A wire network of eight cells at flux 1/2 per square

· · · · 1 ·
2 3 1 1 1 ·
2 4 5 6 7 8

Equal digits mark the unit squares of one cell, and thin wires follow the cells' outlines. With f = 1/2 flux quanta per square, bound the lowest eigenvalue λ of (−i d/ds − a)², where a is the vector potential along a wire and junctions are Kirchhoff. In a superconductor, λ sets the Little–Parks shift of Tc.

Bounds are rounded outwards (lower ones down, upper ones up). Percentages come from the printed bounds.

From the picture's lower left corner, the junctions are at A(1, 2), B(2, 2), C(1, 1), D(2, 1), E(3, 1), F(4, 1), G(5, 1), H(1, 0), I(2, 0), J(3, 0), K(4, 0), L(5, 0). A ring of length P whose flux is δ from an integer costs at least (2πδ/P)². Share out each wire's kinetic energy among rings:

cells enclosed | wires | P | flux | level | share | share×level ≥
7 | FG FK GL KL | 4 | 1/2 | π²/16 | 1/4 | 0.1542
8 | GL GL′ | 4 | 1/2 | π²/16 | 1/4 | 0.1542
1, 3 | AB AC BG CD DE EF FG | 12 | 5/2 | π²/144 | 1/2 | 0.0342
2, 3 | AB AH BD CD CH | 8 | 3/2 | π²/64 | 1/4 | 0.0385
2, 4 | AC AH CD DI HI | 8 | 3/2 | π²/64 | 1/4 | 0.0385
3, 4, 5 | AB AC BD CH DE EJ HI IJ | 8 | 3/2 | π²/64 | 1/4 | 0.0385
6, 7, 8 | EF EJ FG GL′ JK KL | 8 | 3/2 | π²/64 | 1/4 | 0.0385
1, 5, 6, 7 | BD BG DI GL IJ JK KL | 12 | 7/2 | π²/144 | 1/2 | 0.0342

No wire's shares may exceed 1 in all, and each wire collects share×level from every ring through it. The phase θ is for later.

wire | cells beside it | ℓ | θ = 2πf∫x dy | share used | cost per probability
AB | 3 | 1 | 0 | 1 | 0.0342 + 0.0385 + 0.0385 = 0.1112
AC | 2, 3 | 1 | −π | 1 | 0.0342 + 0.0385 + 0.0385 = 0.1112
AH | 2 | 4 | 0 | 1/2 | 0.0385 + 0.0385 = 0.0770
BD | 1, 3 | 1 | −2π | 1 | 0.0385 + 0.0385 + 0.0342 = 0.1112
BG | 1 | 6 | −6π | 1 | 0.0342 + 0.0342 = 0.0684
CD | 3, 4 | 1 | 0 | 1 | 0.0342 + 0.0385 + 0.0385 = 0.1112
CH | 2, 4 | 1 | −π | 1/2 | 0.0385 + 0.0385 = 0.0770
DE | 1, 5 | 1 | 0 | 3/4 | 0.0342 + 0.0385 = 0.0727
DI | 4, 5 | 1 | −2π | 3/4 | 0.0385 + 0.0342 = 0.0727
EF | 1, 6 | 1 | 0 | 3/4 | 0.0342 + 0.0385 = 0.0727
EJ | 5, 6 | 1 | −3π | 1/2 | 0.0385 + 0.0385 = 0.0770
FG | 1, 7 | 1 | 0 | 1 | 0.1542 + 0.0342 + 0.0385 = 0.2269
FK | 6, 7 | 1 | −4π | 1/4 | 0.1542
GL | 7, 8 | 1 | −5π | 1 | 0.1542 + 0.1542 + 0.0342 = 0.3426
GL′ | 8 | 3 | −6π | 1/2 | 0.1542 + 0.0385 = 0.1927
HI | 4 | 1 | 0 | 1/2 | 0.0385 + 0.0385 = 0.0770
IJ | 5 | 1 | 0 | 3/4 | 0.0385 + 0.0342 = 0.0727
JK | 6 | 1 | 0 | 3/4 | 0.0385 + 0.0342 = 0.0727
KL | 7 | 1 | 0 | 1 | 0.1542 + 0.0385 + 0.0342 = 0.2269

The cheapest wire bounds the whole, so λ ≥ 0.0684, set by BG. From above, London's trial state has constant modulus. If its phase winds (2, 1, 0, 1, 0, 1, 0, 1) times around the cells, its loop currents 2πj obey Kirchhoff's equations, with lengths as resistances and winding − flux as the source:

10j₁ − j₃ − j₅ − j₆ − j₇ = 2 − 2
6j₂ − j₃ − j₄ = 1 − 1
−j₁ − j₂ + 4j₃ − j₄ = −1/2
−j₂ − j₃ + 4j₄ − j₅ = 1 − 1/2
−j₁ − j₄ + 4j₅ − j₆ = −1/2
−j₁ − j₅ + 4j₆ − j₇ = 1 − 1/2
−j₁ − j₆ + 4j₇ − j₈ = −1/2
−j₇ + 4j₈ = 1 − 1/2

Thus j ≈ (−0.02203, −0.00726, −0.11457, 0.07101, −0.09414, 0.07445, −0.08602, 0.10349), and Σj×(right side) ≈ 0.2718. Times 4π², over the total length 29, this gives λ ≤ 0.3701. The windings (2, 1, 0, 1, 1, 0, 1, 0) give the next-lowest value, 0.4274.

Solving on each wire gives an exact count. The levels below k² number Σ⌊kℓ/π⌋ plus the negative pivots of the Hermitian matrix with diagonal Σ cot kℓ and off-diagonals −Σexp(iθ)/sin kℓ.

Here every kℓ is below π, so only the pivots count.

k | pivots, A to L | count
0.3893 | 4.89, 2.50, 5.08, 6.71, 6.28, 6.21, 1.86, 1.85, 1.31, 4.16, 1.18, 0.061 | 0
0.3894 | 4.89, 2.49, 5.08, 6.71, 6.28, 6.21, 1.85, 1.85, 1.28, 4.15, 1.07, −0.418 | 1

The count gives 0.151554 ≤ λ ≤ 0.151633. The rings reach 45% of that upper bound, and London's exceeds it by 144%.

The three methods at this and other fields:

flux f | rings' bound, best shares | λ | London's bound | windings
1/12 | 0.0349 | 0.0686 to 0.0687 | 0.0789 | (1, 0, 0, 0, 0, 0, 0, 0)
1/6 | 0.0483 | 0.106 to 0.107 | 0.157 | (1, 0, 0, 0, 0, 0, 0, 0)
1/4 | 0.0649 | 0.138 to 0.139 | 0.276 | (1, 1, 0, 0, 0, 0, 0, 0)
1/3 | 0.0409 | 0.157 to 0.158 | 0.385 | (1, 1, 0, 0, 1, 0, 1, 0)
5/12 | 0.0568 | 0.157 to 0.158 | 0.382 | (2, 1, 0, 1, 0, 0, 1, 0)
1/2 | 0.0685 | 0.151554 to 0.151633 | 0.371 | (2, 1, 0, 1, 0, 1, 0, 1)